A one-dimensional mixture of three Bose gases and one Fermi gas with contact repulsion

Spinless particles fill an infinite line, with ħ = 1, total density 1 and pair potentials λc δ(x − x′). We bound the ground-state energy per particle, E, at λ = 0.02, 0.2, 1 and 10.

Species | Density | Mass | c with A | c with B | c with C | c with D
A (boson) | 0.3 | 1 | 3 | 2 | 1 | 0
B (boson) | 0.4 | 1 | 2 | 5 | 3 | 4
C (boson) | 0.1 | 2 | 1 | 3 | 4 | 4
D (fermion) | 0.2 | 1 | 0 | 4 | 4 | –

Bounds on E and e(γ) are rounded outwards (lower ones down, upper ones up). Gaps come from the printed numbers.

A Lieb–Liniger gas of density n, inverse mass μ and coupling g has the energy density μn³e(γ)/2, with γ = g/(μn). Here e rises from γ at weak coupling to π²/3, and is enclosed from its integral equation, at the unrounded γ. The lowest state of any symmetry is bosonic, so this is a lower bound for any set of species that share μ and g. Split H into such pieces, where the μ's of those that hold a species add to at most its 1/mass, and the g's of those that hold a pair to at most its λc. The pieces' energies add to a lower bound. Like fermions never meet, so their coupling counts as ∞.

λ | Piece | n | μ | g | γ | e(γ) ≥ | Energy
0.02 | BCD | 0.7 | 0.15 | 0.06 | 0.571 | 0.4090 | 0.01052
0.02 | AB | 0.7 | 0.79 | 0.04 | 0.0723 | 0.06441 | 0.00873
0.02 | AC | 0.4 | 0.207 | 0.02 | 0.242 | 0.1949 | 0.00129
0.02 | D | 0.2 | 0.85 | ∞ | ∞ | 3.289 | 0.01118
So E ≥ 0.0317. Unused coupling: BD 0.02, CD 0.02.
0.2 | ABC | 0.8 | 0.2 | 0.2 | 1.25 | 0.7557 | 0.0387
0.2 | BCD | 0.7 | 0.29 | 0.4 | 1.97 | 1.040 | 0.0517
0.2 | AB | 0.7 | 0.32 | 0.2 | 0.893 | 0.5855 | 0.0321
0.2 | BD | 0.6 | 0.189 | 0.2 | 1.76 | 0.9651 | 0.0197
0.2 | CD | 0.3 | 0.00982 | 0.2 | 67.9 | 3.104 | 0.0004
0.2 | A | 0.3 | 0.48 | 0.2 | 1.39 | 0.8161 | 0.0053
0.2 | D | 0.2 | 0.51118 | ∞ | ∞ | 3.289 | 0.0067
So E ≥ 0.154. Unused coupling: BD 0.2, CD 0.2.
1 | ABC | 0.8 | 0.21 | 1 | 5.95 | 1.912 | 0.1028
1 | BCD | 0.7 | 0.29 | 2 | 9.85 | 2.300 | 0.1144
1 | AB | 0.7 | 0.29 | 1 | 4.93 | 1.756 | 0.0873
1 | BD | 0.6 | 0.209 | 1 | 7.97 | 2.143 | 0.0484
1 | A | 0.3 | 0.5 | 1 | 6.67 | 2.003 | 0.0135
1 | D | 0.2 | 0.501 | ∞ | ∞ | 3.289 | 0.0066
So E ≥ 0.373. Unused coupling: BD 1, CC 1, CD 2.
10 | ABC | 0.8 | 0.5 | 10 | 25.0 | 2.823 | 0.3613
10 | AB | 0.7 | 0.5 | 10 | 28.6 | 2.875 | 0.2465
10 | D | 0.2 | 1 | ∞ | ∞ | 3.289 | 0.0132
So E ≥ 0.621. Unused coupling: AA 10, BB 30, BC 20, BD 40, CC 30, CD 40.

From above, a group of species shares one Lieb–Liniger wavefunction, with μ averaged over its particles and g over its pairs. Groups that overlap are independent, and add the mean field λc n n′ for each two of their species. Separate domains divide the line; n is then the density inside one, and its energy is weighted by its share.

λ | Group | Domain (share) | n | μ | g | γ | e(γ) ≤ | Energy
0.02 | A | 1 (1) | 0.3 | 1 | 0.06 | 0.200 | 0.1647 | 0.00222
0.02 | BC | 1 (1) | 0.5 | 0.9 | 0.0864 | 0.192 | 0.1587 | 0.00893
0.02 | D | 1 (1) | 0.2 | 1 | ∞ | ∞ | 3.290 | 0.01316
Mean field adds 0.01340, so E ≤ 0.0378.
0.2 | A | 1 (1) | 0.3 | 1 | 0.6 | 2.00 | 1.051 | 0.0142
0.2 | BC | 1 (1) | 0.5 | 0.9 | 0.864 | 1.92 | 1.023 | 0.0575
0.2 | D | 1 (1) | 0.2 | 1 | ∞ | ∞ | 3.290 | 0.0132
Mean field adds 0.1340, so E ≤ 0.219.
1 | A | 1 (0.42) | 5/7 | 1 | 3 | 4.20 | 1.625 | 0.1244
1 | D | 1 (0.42) | 10/21 | 1 | ∞ | ∞ | 3.290 | 0.0746
1 | BC | 2 (0.58) | 25/29 | 0.9 | 4.32 | 5.57 | 1.858 | 0.3107
So E ≤ 0.510.
10 | A | 1 (0.4) | 0.75 | 1 | 30 | 40.0 | 2.985 | 0.2519
10 | D | 1 (0.4) | 0.5 | 1 | ∞ | ∞ | 3.290 | 0.0823
10 | B | 2 (0.5) | 0.8 | 1 | 50 | 62.5 | 3.090 | 0.3955
10 | C | 3 (0.1) | 1 | 0.5 | 40 | 80.0 | 3.132 | 0.0783
So E ≤ 0.808.

Method | λ = 0.02 | λ = 0.2 | λ = 1 | λ = 10
E ≥, pieces of one species (0.04 s per λ) | 0.0220 | 0.066 | 0.123 | 0.158
E ≥, pieces of up to two species (0.09 s) | 0.0292 | 0.136 | 0.320 | 0.521
E ≥, pieces of up to three species (0.1 s) | 0.0317 | 0.154 | 0.373 | 0.621
E ≥, pieces of up to four species (0.1 s) | 0.0317 | 0.154 | 0.373 | 0.621
E ≤, all independent | 0.0379 | 0.225 | 0.914 | 8.059
E ≤, one group | 1.5627 | 1.563 | 1.563 | 1.563
E ≤, all apart | 0.0956 | 0.379 | 0.874 | 1.434
E ≤, best grouping | 0.0378 | 0.219 | 0.510 | 0.808
best gap/upper bound | 16% | 30% | 27% | 23%